Exactly solvable pieces for the spin-1/2 Heisenberg model on the triangle-decorated fluorite net, J = (1, 1, 1)

Spins 1/2 sit on the infinite fluorite net with an extra site joined to both ends of every bond. Its 3D cell has eleven sites (A, B1, B2, C1 to C8), and B1(1,0,0) is B1 shifted by (1,0,0) cells. Each cell's 24 bonds form three symmetry classes:
class 1, J₁ = 1: A–B1, A–B1(1,0,0), A–B1(0,1,0), A–B1(0,0,−1), A–B2, A–B2(−1,0,0), A–B2(0,−1,0), A–B2(0,0,1) (original bonds, making a connected net)
class 2, J₂ = 1: A–C1, A–C2, A–C3(0,0,−1), A–C4, A–C5, A–C6, A–C7, A–C8 (making eight-arm stars)
class 3, J₃ = 1: B1–C2(−1,0,0), B1–C3, B1–C5(0,−1,0), B1–C8, B2–C1(1,0,0), B2–C4(0,1,0), B2–C6, B2–C7(0,0,−1) (making four-arm stars)
H = Σ J Sᵢ·Sⱼ counts each bond once, with ħ = 1. Bound the ground-state energy per site, e.

Decimal bounds are rounded outwards (lower ones down, upper ones up). Gaps and percentages come from the printed numbers.

Let cₖ be the mean of ⟨S·S⟩ over class k. The classes have 8/11, 8/11 and 8/11 bonds per site, so e = (8/11)c₁ + (8/11)c₂ + (8/11)c₃. An operator inequality on a small piece, averaged over its symmetry copies, constrains c₁, c₂ and c₃ in any state. Minimizing e under such constraints gives a lower bound. A piece's sites are numbered as listed, and a sum of spins shares its letter with its quantum number.

Single bonds allow −3/4 ≤ c₁, c₂, c₃ ≤ 1/4, so e ≥ −18/11, with the optimum c = (−3/4, −3/4, −3/4).

Stars.
(a) On the eight-arm star {A, C1, C2, C4, C5, C6, C7, C8, C3(0,0,−1)}, K = S₂+…+S₉ and T = S₁+K give S₁·K = (1/2)T(T+1) − (1/2)K(K+1) − 3/8, with minimum −5/2 at (K, T) = (4, 7/2) (next −2 at (3, 5/2), then −3/2 at (2, 3/2)). Its eight bonds of class 2 give 8c₂ ≥ −5/2, which the last optimum's −6 violates.
(b) The eight-arm star {B1, A, C3, C8, A(−1,0,0), A(0,−1,0), A(0,0,1), C2(−1,0,0), C5(0,−1,0)} has the levels of (a). Its bonds 1–2, 1–5, 1–6, 1–7 (class 1) and 1–3, 1–4, 1–8, 1–9 (class 3) give 4c₁ + 4c₃ ≥ −5/2, which the last optimum's −6 violates.
By (a) and (b), e = (1/11)(8c₂) + (2/11)(4c₁ + 4c₃) ≥ −5/22 − 5/11 = −15/22, now at c = (−1/4, −5/16, −3/8).

Simplices.
(c) On the triangle {A, B1, C8}, T = S₁+S₂+S₃ gives S₁·S₂ + S₁·S₃ + S₂·S₃ = (1/2)T(T+1) − 9/8, with minimum −3/4 at T = 1/2 (next 3/4 at 3/2). Its bonds 1–2 (class 1), 1–3 (class 2) and 2–3 (class 3) give c₁ + c₂ + c₃ ≥ −3/4, which the last optimum's −15/16 violates.
By (c), e = (8/11)(c₁ + c₂ + c₃) ≥ −6/11, now at c = (−5/16, −1/4, −3/16).

Complete multipartite pieces.
(d) On the square {A, A(1,0,0), B2, B1(1,0,0)} (opposite corners first), K = S₁+S₂, L = S₃+S₄ and T = K+L give K·L = (1/2)T(T+1) − (1/2)L(L+1) − (1/2)K(K+1), with minimum −2 at (K, L, T) = (1, 1, 0) (next −1 at (1, 1, 1)). Its four bonds of class 1 give 4c₁ ≥ −2, which the last optimum's −5/4 satisfies.
They gain nothing, as c = (−5/16, −1/4, −3/16) still satisfies the one inequality kept for these pieces.

Pieces with weighted inner bonds.
(e) On the four-triangle windmill {B1, A, C8, C3, A(0,0,1), A(−1,0,0), C2(−1,0,0), A(0,−1,0), C5(0,−1,0)}, K = S₂+S₃, L = S₄+S₅, M = S₆+S₇, N = S₈+S₉, P = K+L+M+N and T = S₁+P give 2S₁·P + S₈·S₉ + S₆·S₇ + S₄·S₅ + S₂·S₃ = T(T+1) − P(P+1) + (1/2)N(N+1) + (1/2)M(M+1) + (1/2)L(L+1) + (1/2)K(K+1) − 15/4, with minimum −4 at (K, L, M, N, P, T) = (0, 0, 0, 1, 1, 1/2), (0, 0, 1, 1, 2, 3/2), (0, 1, 1, 1, 3, 5/2) and (1, 1, 1, 1, 4, 7/2) (next −3), up to swapping like groups of sites. Its four class-1, four class-2 and four class-3 bonds, counted with their weights, give 8c₁ + 4c₂ + 8c₃ ≥ −4, which the last optimum's −5 violates.
By (a) and (e), e = (1/22)(8c₂) + (1/11)(8c₁ + 4c₂ + 8c₃) ≥ −5/44 − 4/11 = −21/44, now at c = (−1/4, −5/16, −3/32).

Trial states give upper bounds.
Point the spins in a plane, with A at 0°, B1 at 120°, B2 at 120°, C1 at 240°, C2 at 240°, C3 at 240°, C4 at 240°, C5 at 240°, C6 at 240°, C7 at 240°, C8 at 240° in every cell. Then c₁ = (1/4)cos 120°, c₂ = (1/4)cos 120° and c₃ = (1/4)cos 120°, so e ≤ −3/11 < −0.2727.
Put B2, C2, C3, C5 and C8 down and A, B1, C1, C4, C6 and C7 up in every cell. Then 4 of 8, 4 of 8 and 8 of 8 bonds are antiparallel, so c = (0, 0, −1/4) and e ≤ −2/11 < −0.1818.
On each antiparallel bond of class 2 or 3, with i up and j down, now apply exp(−2iθ SˣᵢSʸⱼ), and write s = sin θ, u = cos θ. These gates commute, and a partner of spin S shortens a site's mean spin by u^(2S). Summing 2S over a site's partners gives m = 4 (A, B1, B2), 1 (C1, C4, C6, C7) and 2 (C2, C3, C5, C8). With g = uᵐ⁻¹, a gated bond's ⟨S·S⟩ is multiplied by gᵢgⱼ + s(gᵢ + gⱼ), and any other's by u^(2S) for each partner that its ends don't share:
  c₁ = (1/8)u⁶ − (1/8)u⁸
  c₂ = −(1/8)u⁴ + (1/8)u⁵ − (1/8)su − (1/8)su³
  c₃ = −(1/8)u³ − (1/8)u⁴ − (1/8)s − (1/8)su − (1/4)su³
At s = 0.47, c ≈ (0.0131, −0.1012, −0.3532) and e ≤ −0.3209.
Or isolate the two-arm star {A, C1, C2} and the three-arm stars {B1, C3, C8, C5(0,−1,0)} and {B2, C6, C4(0,1,0), C7(0,0,−1)}, repeated in every cell. Rotation-averaged ground states make all other bonds vanish. On {A, C1, C2}, K = S₂+S₃ and T = S₁+K give S₁·K = (1/2)T(T+1) − (1/2)K(K+1) − 3/8, with minimum −1 at (K, T) = (1, 1/2). On {B1, C3, C8, C5(0,−1,0)}, K = S₂+S₃+S₄ and T = S₁+K give S₁·K = (1/2)T(T+1) − (1/2)K(K+1) − 3/8, with minimum −5/4 at (K, T) = (3/2, 1). So e ≤ (−1 − 2 × 5/4)/11 = −7/22 < −0.3181.

Each row keeps the pieces above it, except in the last column. Gaps run from the exact fractions above to the −0.3209 of the gated state, relative to its magnitude.
pieces added | inequalities kept for these pieces (the strongest for each left side) | e ≥ | gap | e ≥ from these and single bonds
single bonds | 6 | −1.6364 | 410% | −1.6364
stars | 10 | −0.6819 | 112% | −0.6819
simplices | 1 | −0.5455 | 70% | −0.5455
complete multipartite pieces | 1 | −0.5455 | 70% | −1.4546
pieces with weighted inner bonds | 15 | −0.4773 | 49% | −0.5455
The last column also rests on:
  2c₁ + 2c₂ + 2c₃ ≥ −3/2, from weights 1 (1–2, 1–3, 1–4, 1–5, 2–3, 4–5) on the bow tie {B1, A, C8, C3, A(0,0,1)}
  for complete multipartite pieces, e = (8/11)c₂ + (8/11)c₃ + (2/11)(4c₁) ≥ −6/11 − 6/11 − 4/11 = −16/11
  for pieces with weighted inner bonds, e = (4/11)(2c₁ + 2c₂ + 2c₃) ≥ −6/11
Of the inequalities kept in all rows together, 21 aren't printed above, as no bound in the table needs them.

So −0.4773 ≤ e ≤ −0.3209. The gated state leaves slack 1.6904 in (a) and 0.8744 in (e). Multiplied by 1/22 and 1/11, that is 49% and 51% of the gap of 0.1564. With e ≤ −0.3209, single bonds and the lettered inequalities force c₁ ≥ −0.500; −0.313 ≤ c₂ ≤ 0.118.

Varying J₃ alone also uses:
  4c₃ ≥ −3/2, from equal weights on the four-arm star {B1, C3, C8, C2(−1,0,0), C5(0,−1,0)}
  8c₁ + 8c₂ ≥ −9/2, from equal weights on the 16-arm star {A, B1, B2, C1, C2, C4, C5, C6, C7, C8, B1(1,0,0), B1(0,1,0), B1(0,0,−1), B2(−1,0,0), B2(0,−1,0), B2(0,0,1), C3(0,0,−1)}
The bound is then a broken line:
J₃ | optimal c | e ≥
0 to 1 | (−1/4, −5/16, −3/32) | −9/22 − (3/44)J₃
1 to 2 | (1/32, −5/16, −3/8) | −9/44 − (3/11)J₃